Anisotropic two-photon Rabi model: lowest level of a sector

A doublet (σz = ±1, σ₊ = σ₋† = |↑⟩⟨↓|) couples to an untruncated oscillator a. In units of a's quantum,
H = a†a + 2.5σz + 0.3(a²σ₊ + a†²σ₋) + 0.1(a†²σ₊ + a²σ₋).
Enclose the lowest energy E among the states that H connects to |0,↓⟩ (no quanta).

Bounds are rounded outwards (lower ones down, upper ones up). Gaps, misses and percentage errors come from the printed numbers.

a²σ₊ annihilates |0,↓⟩, and a†²σ₊ and a†²σ₋ alternately generate |0,↓⟩, |2,↑⟩, |4,↓⟩, |6,↑⟩, |8,↓⟩, …. In this chain d(n) = ⟨n|H|n⟩ and β(n) = ⟨n−1|H|n⟩², counting sites from 0.
|4j,↓⟩: d(2j) = 4j − 2.5, β(2j) = 0.09(4j)(4j−1).
|4j+2,↑⟩: d(2j+1) = (4j+2) + 2.5 = 4j + 4.5, β(2j+1) = 0.01(4j+2)(4j+1).
Thus d = −2.5, 4.5, 1.5, 8.5, 5.5, 12.5, 9.5, 16.5, … and β = 0, 0.02, 1.08, 0.3, 5.04, 0.9, 11.88, 1.82, ….

For any weight q > 0, a link can lower the energy by at most qψ(n)² + (β/q)ψ(n−1)², by a completed square. So H ≥ diag R, with R(n) = d(n) − q(n) − β(n+1)/q(n+1) and q(0) = 0. The weights q(2j) = 0.8(4j) and q(2j+1) = 0.8(4j+2) give
R(2j) = 4j − 2.5 − 0.8(4j) − 0.0125(4j+1) = 0.75j − 2.5125,
R(2j+1) = 4j + 4.5 − 0.8(4j+2) − 0.1125(4j+3) = 0.35j + 2.5625.
So R = −2.5125, 2.5625, −1.7625, 2.9125, −1.0125, … and E ≥ R(0) = −2.5125.

Now keep sites 0 to 3 exact. Beyond site 3, R(n) ≥ R(4) = −1.0125 ≥ x = −2.5031, so there the pivots of H − x, eliminated inwards by p(n) = d(n) − x − β(n+1)/p(n+1), are at least q(n). From q(4) = 6.4, rounding down:
p(3): 11.0031 − 5.04/6.4 → 10.2156
p(2): 4.0031 − 0.3/10.2156 → 3.9737
p(1): 7.0031 − 1.08/3.9737 → 6.7313
p(0): 0.0031 − 0.02/6.7313 → 0.0001
All are positive, so E ≥ −2.5031. The state ψ = (50, −1) has Σψ² = 2501 and Σdψ² = −6250 + 4.5 = −6245.5, and the links subtract 2(50√0.02) ≥ 14.14, so ⟨H⟩ ≤ (−6245.5 − 14.14)/2501 ≤ −2.5028.

The coupling lowers the level by S = d(0) − E ≈ 0.00297. Each row is a separate certificate, whose pivots keep more digits than the worked ones.
last site kept | lower (pivots) | upper (chain cut there) | gap/S | time
1 | −2.50301 | −2.50285 | 0.054 | 3 ms
2 | −2.5029723 | −2.5029703 | 6.7e-4 | 3 ms
3 | −2.502971249 | −2.502971184 | 2.2e-5 | 3 ms

The bound −2.5125 misses by 321% of S, of which 24% is ⟨R⟩ − R(0) and 76% the dropped squares. Uncertified, ⟨a†a⟩ ≈ 0.00100 and ⟨σz⟩ ≈ −0.999.

Second-order perturbation theory about site 0 gives −2.5 − 0.02/7 ≈ −2.5028571, which is too high by 3.8% of S. Fourth order adds (0.02/7²)(0.02/7 − 1.08/4) ≈ −0.0001090, and the sum, −2.5029661, is too high by 0.17% of S. Without the odd links (rotating-wave approximation) the lowest level is the unpaired |0,↓⟩, at −2.5, which is too high by 100% of S.

With the couplings scaled by λ, new round weights, and the miss and S taken from each row's upper bound:
λ | bound from the least R | E | its miss/S
0.25 | −2.501000 | [−2.500179, −2.500178] | 462%
0.5 | −2.503125 | [−2.500722, −2.500721] | 333%
1.5 | −2.53000 | [−2.50705, −2.50704] | 326%
2 | −2.5800 | [−2.5136, −2.5135] | 493%